Delsarte–Yudin bounds for 115 particles on the sphere S² with the Riesz repulsion 1/r^(3/2)

N = 115 classical particles lie on the unit sphere in ℝ³, and r is the chord between two. The energy E sums 1/r^(3/2) over all 6555 pairs, and E₀ is its minimum.

Bounds are rounded outwards (lower ones down, upper ones up). Gaps come from the printed bounds, and shares of the gap are rounded so that they add up.

With t = x·y = 1 − r²/2, a pair has f(t) = 1/(2 − 2t)^(3/4). The zonal polynomials of S² are P₁ = t, P₂ = (3t² − 1)/2, P₃ = (5t³ − 3t)/2, P₄ = (35t⁴ − 30t² + 3)/8, P₅ = (63t⁵ − 70t³ + 15t)/8, P₆ = (231t⁶ − 315t⁴ + 105t² − 5)/16, … By the addition theorem, each structure factor S_k = 1 + (2/115) Σ_pairs P_k(t) is a sum of squares. For h = Σ c_k P_k,
E = 6612.5 c₀ − 57.5 h(1) + Σ_pairs (f − h) + 57.5 Σ_(k≥1) c_k S_k,
so E₀ ≥ 6612.5 c₀ − 57.5 h(1) if h ≤ f and c₁, c₂, … ≥ 0.

Where should h touch f? The uniform moments are ⟨t^j⟩ = 0, 1/3, 0, 1/5, 0, 1/7, 0, 1/9, 0, … If S₁ to S_m vanished, a particle's 114 partners would have Σ t^j = 115⟨t^j⟩ − 1 = −1, 112/3, −1, 22, −1, 108/7, −1, 106/9, −1, … up to j = m. Rule m, the Gauss or Radau quadrature for these sums, puts w partners at each root t of a polynomial. As f's derivatives are nonnegative, its Hermite interpolant there is an h ≤ f. Each has c_k ≥ 0, and proves E₀ ≥ 57.5 Σ w f. The last column is the rule's own 1 + Σ w P_(m+1)(t), which no real configuration can make negative. The table skips some m, and its entries are calculated from the unrounded t and w.
m | polynomial | t (w) | f(t) | lower bound | S_(m+1)
1 | 114t + 1 | −0.009 (114) | 0.5907 | 3872 | −56
2 | (t + 1)(339t − 109) | −1 (28.49), 0.322 (85.51) | 0.3536, 0.7954 | 4489 | −62
3 | 333t² + 6t − 109 | −0.581 (56.98), 0.563 (57.02) | 0.4217, 1.107 | 5010 | −43
4 | (t + 1)(545t² − 206t − 109) | −1 (12.66), −0.297 (58.39), 0.674 (42.95) | 0.3536, 0.4894, 1.380 | 5308 | −46
5 | 530t³ + 15t² − 312t − 3 | −0.777 (31.64), −0.010 (50.62), 0.758 (31.74) | 0.3864, 0.5904, 1.724 | 5567 | −35
7 | 693t⁴ + 28t³ − 582t² − 12t + 57 | −0.863 (19.79), −0.347 (37.11), 0.326 (37.12), 0.843 (19.98) | 0.3729, 0.4756, 0.7994, 2.383 | 5883 | −31
13 | degree 7 | −0.950 (7.32), −0.746 (15.81), −0.416 (21.59), −0.017 (23.64), 0.383 (21.63), 0.714 (15.97), 0.925 (8.03) | 0.3603, 0.3915, 0.4581, 0.5873, 0.8540, 1.522, 4.137 | 6245.5 | −20
18 | degree 10 | −1 (1.08), −0.932 (6.49), …, 0.579 (13.98), 0.792 (10.43), 0.937 (6.05) | 0.3536, 0.3628, …, 1.137, 1.934, 4.714 | 6290.44 | −4.8
19 | degree 10 | −0.979 (3.16), −0.888 (7.27), …, 0.584 (13.67), 0.794 (10.3), 0.937 (6.03) | 0.3564, 0.3692, …, 1.147, 1.943, 4.721 | 6290.78 | 8.8
At m = 20, the rule has a root outside (−1, 1). Rule 19 has S₂₁ = 20, S₂₂ = −9.2, S₂₃ = −5.6, S₂₄ = 2.5, S₂₅ = −2.3.

For an explicit h of degree 5, round the nodes to −0.8, −0.8, 0, 0, 0.8, 0.8 (doubled where h is tangent). Calculated unrounded and shown to 5 decimals, f's divided differences are
order 0: 0.38262, 0.38262, 0.5946, 0.5946, 1.98818, 1.98818
order 1: 0.15943, 0.26497, 0.44595, 1.74197, 7.45566
order 2: 0.13193, 0.22622, 1.62002, 7.14212
order 3: 0.11786, 0.87112, 6.90263
order 4: 0.47079, 3.76969
order 5: 2.06182
h = 0.38262 + 0.15943(t + 0.8) + 0.13193(t + 0.8)² + 0.11786(t + 0.8)²t + 0.47079(t + 0.8)²t² + 2.06182(t + 0.8)²t²(t − 0.8)
= 0.5946 + 0.44595t − 0.43383t² − 0.44844t³ + 2.12024t⁴ + 2.06182t⁵
= 0.87404 + 1.06052 P₁ + 0.92234 P₂ + 0.73699 P₃ + 0.48463 P₄ + 0.26182 P₅.
Here f − h = (t + 0.8)²t²(t − 0.8)² f⁽⁶⁾(ξ)/720 ≥ 0, h(1) = 4.34034 and E₀ ≥ 5530.

Rule 19 violates S₂₂ ≥ 0. Linear programs go further, with h ≤ f proved in interval arithmetic.
degree | k > 19 held at S_k ≈ 0 | nearest shells t (w) with w ≥ 0.01, uncertified | lower bound | next S_k ≤ −0.002 (k ≤ 48) | seconds
22 | 22 | 0.584 (13.63), 0.794 (10.29), 0.937 (6.03) | 6290.80 | S₂₃ = −14 | 0.1
23 | 22, 23 | 0.586 (13.48), 0.794 (10.25), 0.937 (6.02) | 6290.87 | S₂₄ = −13 | 0.1
24 | 22, 23, 24 | 0.589 (13.17), 0.795 (10.19), 0.937 (6.01) | 6290.97 | S₂₅ = −13 | 0.2
25 | 22, 23, 24, 25 | 0.596 (12.36), 0.796 (10.09), 0.937 (6) | 6291.09 | S₂₆ = −12 | 0.1
48 | 21, 22, 23, 24, 25, 26, 27, 28, 29, 30, 31, 32, 33, 37, 38, 39, 43, 44, 45, 46, 47, 48 | 0.759 (5.48), 0.816 (5.62), 0.938 (5.88) | 6292.11 | – | 0.3

The best of 812 numerical descents has, numerically, the point group C3, 39 kinds of site and the Delaunay coordinations 5 (×12), 6 (×103), with t from −0.999 to 0.949. Its verified energy gives 6292.11 ≤ E₀ ≤ 6296.12. Random positions average 9270, so the correlation energy (the amount that the upper bound saves) is 2974. Relative to the correlation energy, the gap is 82% at degree 1, 61% at 2, 43% at 3, 33% at 4, 25% at 5, 14% at 7, 1.7% at 13, 0.19% at 18, 0.18% at 19, 0.18% at 22, 0.18% at 23, 0.17% at 24, 0.17% at 25 and 0.13% at 48.

Of the remaining gap of 4.01, Σ (f − h) supplies 48.5% (all shares are uncertified, and from unrounded values). Here the trial's pairs are assigned to the relaxed optimum's nearest shell in t, for the first 7 of 21:
r | partners, relaxed | partners, trial | share of gap
0.353 | 5.88 | 5.9 | 44.8%
0.606 | 5.62 | 5.69 | 2.7%
0.694 | 5.48 | 5.58 | 0.3%
0.904 | 9.85 | 8.97 | 0.1%
0.993 | 4.01 | 4.07 | under 0.1%
1.063 | 1.76 | 3.44 | under 0.1%
1.177 | 11.8 | 8.82 | under 0.1%
The S_k supply 51.5%, with 32.3% from those that the next table leaves out. Forbidding P_k at degree 48 adds the last column to the relative gap. A 0 means zero within the solvers' tolerance.
k | c_k | relaxed S_k | trial S_k | share of gap | loss
1 | 1.50 | 0 | 1.9×10⁻¹⁰ | under 0.1% | 119%
2 | 1.57 | 0 | 1.8×10⁻⁵ | under 0.1% | 74%
17 | 0.0150 | 0 | 0.042 | 0.9% | 0.20%
18 | 0.00431 | 0 | 0.35 | 2.2% | 0.037%
19 | 0 | 1.6 | 6.0 | 0% | 0
20 | 0 | 15 | 6.7 | 0% | 0
21 | 0.00209 | 0 | 2.0 | 6.0% | 0.0031%
22 | 0.00502 | 0 | 0.63 | 4.5% | 0.024%
24 | 0.00919 | 0 | 0.42 | 5.6% | 0.023%

No slack term can exceed the gap, so a ground state has every r ≥ 0.17 (by interval bounds on the last f − h; the trial's least is 0.321) and S₁ ≤ 4.01/(57.5c₁) ≤ 0.047, or |Σx| ≤ 2.4.